A wire network of five cells at flux 1/4 per square

· · 1 2
3 4 5 ·
3 3 · ·

Equal digits mark the unit squares of one cell, and thin wires follow the cells' outlines. With f = 1/4 flux quanta per square, bound the lowest eigenvalue λ of (−i d/ds − a)², where a is the vector potential along a wire and junctions are Kirchhoff. In a superconductor, λ sets the Little–Parks shift of Tc.

Bounds are rounded outwards (lower ones down, upper ones up). Percentages come from the printed bounds.

From the picture's lower left corner, the junctions are at A(3, 3), B(1, 2), C(2, 2), D(3, 2), E(2, 1). A ring of length P whose flux is δ from an integer costs at least (2πδ/P)². Share out each wire's kinetic energy among rings:

cells enclosed | wires | P | flux | level | share | share×level ≥
2 | AD AD′ | 4 | 1/4 | π²/64 | 1/6 | 0.0257
3 | BE BE′ | 8 | 3/4 | π²/256 | 1/3 | 0.0128
4 | BC BE CE | 4 | 1/4 | π²/64 | 1/6 | 0.0257
1, 2 | AC AD′ CD | 6 | 1/2 | π²/36 | 1/6 | 0.0456
1, 5 | AC AD CE DE | 6 | 1/2 | π²/36 | 1/6 | 0.0456
4, 5 | BC BE CD DE | 6 | 1/2 | π²/36 | 1/6 | 0.0456
1, 3, 4, 5 | AC AD BC BE′ DE | 12 | 3/2 | π²/144 | 2/3 | 0.0456

No wire's shares may exceed 1 in all, and each wire collects share×level from every ring through it. The phase θ is for later.

wire | cells beside it | ℓ | θ = 2πf∫x dy | share used | cost per probability
AC | 1 | 2 | −π | 1 | 0.0456 + 0.0456 + 0.0456 = 0.1368
AD | 1, 2 | 1 | −3π/2 | 1 | 0.0257 + 0.0456 + 0.0456 = 0.1169
AD′ | 2 | 3 | −2π | 1/3 | 0.0257 + 0.0456 = 0.0713
BC | 4 | 1 | 0 | 1 | 0.0257 + 0.0456 + 0.0456 = 0.1169
BE | 3, 4 | 2 | −π/2 | 2/3 | 0.0128 + 0.0257 + 0.0456 = 0.0841
BE′ | 3 | 6 | π | 1 | 0.0128 + 0.0456 = 0.0584
CD | 1, 5 | 1 | 0 | 1/3 | 0.0456 + 0.0456 = 0.0912
CE | 4, 5 | 1 | −π | 1/3 | 0.0257 + 0.0456 = 0.0713
DE | 5 | 2 | −3π/2 | 1 | 0.0456 + 0.0456 + 0.0456 = 0.1368

The cheapest wire bounds the whole, so λ ≥ 0.0584, set by BE′. From above, London's trial state has constant modulus. If its phase winds (0, 0, 1, 0, 0) times around the cells, its loop currents 2πj obey Kirchhoff's equations, with lengths as resistances and winding − flux as the source:

4j₁ − j₂ − j₅ = −1/4
−j₁ + 4j₂ = −1/4
8j₃ − 2j₄ = 1 − 3/4
−2j₃ + 4j₄ − j₅ = −1/4
−j₁ − j₄ + 4j₅ = −1/4

Thus j ≈ (−0.1133, −0.0908, 0.0098, −0.0856, −0.1122), and Σj×(right side) ≈ 0.1029. Times 4π², over the total length 19, this gives λ ≤ 0.2139. The windings (1, 0, 1, 0, 0) give the next-lowest value, 0.3402.

Solving on each wire gives an exact count. The levels below k² number Σ⌊kℓ/π⌋ plus the negative pivots of the Hermitian matrix with diagonal Σ cot kℓ and off-diagonals −Σexp(iθ)/sin kℓ.

Here every kℓ is below π, so only the pivots count.

k | pivots, A to E | count
0.3534 | 4.44, 3.27, 6.22, 3.82, 0.0019 | 0
0.3535 | 4.44, 3.27, 6.21, 3.81, −0.0032 | 1

The count gives 0.124891 ≤ λ ≤ 0.124963. The rings reach 47% of that upper bound, and London's exceeds it by 71%.

The three methods at this and other fields:

flux f | rings' bound, best shares | λ | London's bound | windings
1/12 | 0.0278 | 0.0509 to 0.0510 | 0.0526 | (0, 0, 0, 0, 0)
1/6 | 0.0983 | 0.133 to 0.134 | 0.138 | (0, 0, 1, 0, 0)
1/4 | 0.0609 | 0.124891 to 0.124963 | 0.214 | (0, 0, 1, 0, 0)
1/3 | 0.0516 | 0.138 to 0.139 | 0.348 | (0, 0, 1, 0, 1)
5/12 | 0.0644 | 0.167 to 0.168 | 0.407 | (1, 0, 1, 1, 0)
1/2 | 0.143 | 0.177 to 0.178 | 0.408 | (0, 1, 2, 0, 1)